Two spinless fermions on a ring with a barrier

Two spinless fermions (ħ = m = 1) move in the continuum on a ring of circumference 16, with −8 ≤ x ≤ 8, in the potential v(x) = 0.2χ[−0.25, 0.25], where χ is 1 on its interval and 0 elsewhere. They have the Gaussian repulsion w(r) = 2 exp(−4r²) along the chord r = (16/π)|sin(πΔx/16)|. E is the lowest level without flux. What does a flux Φ of half a quantum do?

Bounds, including those on one-particle levels, are rounded outwards (lower ones down, upper ones up). Tabulated gaps come from the printed numbers.

The lowest one-particle levels are:
Φ | orbital | free wavenumber | energy to first order in v | certified at least
0 | 1 | 0 | 0 + 0.00625 | 0.00495
0 | 2, 3 | ±(1/8)π | 0.07711 + 0.00625 ± 0.00621 | 0.07714, 0.08910
0 | 4, 5 | ±(1/4)π | 0.30843 + 0.00625 ± 0.00609 | 0.30858, 0.32077
½ | 1, 2 | ±(1/16)π | 0.01928 + 0.00625 ± 0.00624 | 0.01928, 0.03011
½ | 3, 4 | ±(3/16)π | 0.17349 + 0.00625 ± 0.00616 | 0.17357, 0.18577
Dropping w gives E ≥ 0.00495 + 0.07714 = 0.08209.

A preliminary trial state gives E ≤ 0.09. Bazley's inequality w ≥ P[P(w + c)⁻¹P]⁻¹P − c holds for any projection P and shift c > 0. If P keeps the orbital products with energy under the cutoff 0.09 + c, all others stay at or above 0.09, and a finite matrix gives the bound. For the orbitals (1,2) alone, ⟨w⟩ ≈ 0.114 − 0.113 ≈ 0.001 would become 1/19.941 − 0.05 ≈ 0.0001 at c = 0.05. The cutoff 0.14 keeps (1,2) and (1,3), where 1/(w + 0.05) ≈ [[19.941, 0], [0, 19.929]]. From unrounded entries and orbital energies, H becomes [[0.082, 0], [0, 0.094]], which gives 0.082. The best trial state's main configurations in the first eight orbitals have these uncertified weights.
orbitals | energy | in that matrix's lowest state | in the best trial state
(1,2) | 0.00495 + 0.07714 = 0.08209 | 1.0000 | 0.9999
all others | – | under 0.0005 | 0.0001

Rayleigh–Ritz gives upper bounds, and gaps are relative to w's effect, 0.000880.
c | cutoff | states | lower | upper | gap | time
0.05 | 0.14 | 2 | 0.08224 | 0.08311 | 99% | 20 ms
0.3 | 0.39 | 6 | 0.08250 | 0.08311 | 69% | 20 ms
1 | 1.09 | 20 | 0.08273 | 0.08306 | 38% | 20 ms
3 | 3.09 | 57 | 0.08289 | 0.08303 | 16% | 30 ms
10 | 10.09 | 202 | 0.082960 | 0.082985 | 2.8% | 60 ms
30 | 30.09 | 599 | 0.0829687 | 0.0829701 | 0.16% | 0.48 s
So 0.0829687 ≤ E ≤ 0.0829701. Even without w, the enclosures of the orbital energies would leave a gap of 4.2×10⁻⁷. The trial state has ⟨w⟩ ≈ 0.000757 and largest natural occupations 1.000, 1.000, under 0.001, under 0.001.

The same method encloses the other state.
state | bound without w | main orbitals and weight | lower | upper | minus E
lowest level at Φ = ½ | 0.04939 | (1,2), over 99% | 0.0503327 | 0.0503345 | [−0.0326374, −0.0326342]
The flux lowers the ground state by between 0.0326342 and 0.0326374.

Other repulsions give:
w | ground state at Φ = 0 | at Φ = ½ | shift
0.2 exp(−4r²) | [0.08219, 0.08220] | [0.04950, 0.04951] | [−0.03270, −0.03268]
0.5 exp(−4r²) | [0.08233, 0.08234] | [0.04965, 0.04966] | [−0.03269, −0.03267]
exp(−4r²) | [0.08256, 0.08257] | [0.04989, 0.04990] | [−0.03268, −0.03266]
3 exp(−4r²) | [0.08332, 0.08333] | [0.05071, 0.05072] | [−0.03262, −0.03260]